Flux 0 or π in the Hubbard model on a chain with triangles, hexagons and four sites per cell

Spin-½ electrons move on an infinite one-dimensional lattice with sites A, B, C and D in each cell. Each cell's bonds, with the far end's cell offset in brackets, are of five types:
  α: A–D, A–D(1)
  β: B–C
  γ: B–D
  δ: C–C(1)
  ζ: D–D(1)
Coordination numbers are 2 for A and B, 3 for C, and 5 for D.

  H = −Σ_bonds t T_ij + Σ_sites U d_i,

with T_ij = Σ_σ (c†_iσ c_jσ + h.c.), n_i = n_i↑ + n_i↓ and d_i = n_i↑ n_i↓. Here t = 1 and U = 5. In a second model t has the opposite sign on A–D, in every cell. Which has the lower ground-state energy per site e, at n = 1/4, 1/2, 1, 5/4 and 3/2 electrons per site?

Bounds are rounded outwards (lower ones down, upper ones up). Gaps come from the printed numbers.

Only the product of signs around a ring matters. The mean diagonal element of the k-th power of the matrix −t_ij sums closed walks of k steps. For k = 2 to 5 it is 3, −1.5, 18 and −22.5 in the first model, and 3, 1.5, 18 and 22.5 in the second, so rings of three sites tell them apart.

Lower bounds come from Anderson's argument. In a symmetry-averaged state equivalent terms have equal means, so one cell of H − μ Σ n_i has the same mean as any cluster operator h with the same total coefficient for each type of term. That mean is at least the lowest level of h over all particle numbers, or the sum of these if several clusters share h. In the second model the symmetries may change signs of c, so within a type a hopping on a reversed bond counts with a minus sign. The coefficients are optimized on the sites A0 B0 D0 D1 (I) and C0 B1 C1 C2 (II), and then on A0 C0 D0 B1 C1 D1 C2, there with T_ij and S_i·S_j allowed on further pairs (S_i the spin at i), in 2 s a point. Sites are named by position, so B1 is site B of cell 1. Upper bounds are from matrix-product states of bond dimension up to 56. The gap between the two is given relative to the energy that the upper bound gains over uncorrelated sites, filled at random so as to minimize just the on-site terms.

For the first model at n = 1, with sites numbered from 1 as listed, the coefficients on four sites, at μ = 2.68, round to
  h on I = −1.31 T_13 − 0.69 T_14 − T_23 − T_34 + 5 d_1 + 2.68 d_2 + 5.03 d_3 − 0.03 d_4 − 2.68 n_1 − 1.2 n_2 − 2.38 n_3 − 0.3 n_4.
  h on II = −T_23 − (T_13 + T_34)/2 + 2.32 d_2 + 5 d_3 − 1.48 n_2 − 2.68 n_3.
With 0, 1, 2, … electrons the lowest levels are about 0.00, −4.35, −7.55, −8.727, −8.727, −8.680, −7.30, −4.51, −0.44 on I; 0.00, −3.36, −5.25, −5.372, −5.372, −5.372, −5.331, −3.96, −1.00 on II. The proved minima give e ≥ [−8.7274 − 5.3719 + 2.68 × 4]/4 ≥ −0.845.

For the second, the coefficients on four sites, at μ = 2.32, round to
  h on I = 1.31 T_13 − 0.69 T_14 − T_23 − T_34 + 5 d_1 + 2.68 d_2 + 5.03 d_3 − 0.03 d_4 − 2.32 n_1 − 1.48 n_2 − 2.66 n_3 + 0.34 n_4.
  h on II = −T_23 − (T_13 + T_34)/2 + 2.32 d_2 + 5 d_3 − 0.84 n_2 − 2.32 n_3.
The levels are about 0.00, −4.08, −6.87, −8.248, −8.289, −8.282, −7.11, −3.91, 0.44 on I; 0.00, −2.96, −4.331, −4.372, −4.372, −4.372, −4.25, −2.36, 1.00 on II. The proved minima give e ≥ [−8.2891 − 4.3719 + 2.32 × 4]/4 ≥ −0.846. A separate certificate, not shown, has less rounded coefficients, and its own minima over all particle numbers give −0.845.

The table's other lower bounds, including all those on 7 sites, come from separate certificates that are not shown. Unless stated otherwise, what follows uses the better lower bound in each row.
n | model | lower bound, 4 sites | lower bound, 7 sites | upper bound | uncorrelated sites | gap
1/4 | first | −0.809 | −0.793 | −0.665 | 0 | 19%
1/4 | second | −0.657 | −0.625 | −0.547 | 0 | 14%
1/2 | first | −1.343 | −1.259 | −0.955 | 0 | 32%
1/2 | second | −1.038 | −0.955 | −0.833 | 0 | 15%
1 | first | −0.845 | −0.759 | −0.595 | 0 | 28%
1 | second | −0.845 | −0.759 | −0.595 | 0 | 28%
5/4 | first | 0.077 | 0.202 | 0.370 | 1.250 | 19%
5/4 | second | −0.051 | 0.003 | 0.312 | 1.250 | 33%
3/2 | first | 1.462 | 1.545 | 1.667 | 2.500 | 15%
3/2 | second | 1.157 | 1.241 | 1.545 | 2.500 | 32%

The second energy minus the first lies, at
  n = 1/4: between −0.625 + 0.665 = 0.04 and −0.547 + 0.793 = 0.246, so the first model is lower.
  n = 1/2: between −0.955 + 0.955 = 0 and −0.833 + 1.259 = 0.426, so these bounds do not decide. The trial energies differ by 0.122.
  n = 1: between −0.759 + 0.595 = −0.164 and −0.595 + 0.759 = 0.164, so these bounds do not decide. The energies are in fact equal: up to signs of c the second model reverses every t, and so does particle–hole conjugation.
  n = 5/4: between 0.003 − 0.370 = −0.367 and 0.312 − 0.202 = 0.11, so these bounds do not decide. The trial energies differ by −0.058.
  n = 3/2: between 1.241 − 1.667 = −0.426 and 1.545 − 1.545 = 0, so these bounds do not decide. The trial energies differ by −0.122.
The 4-site bounds already decide n = 1/4.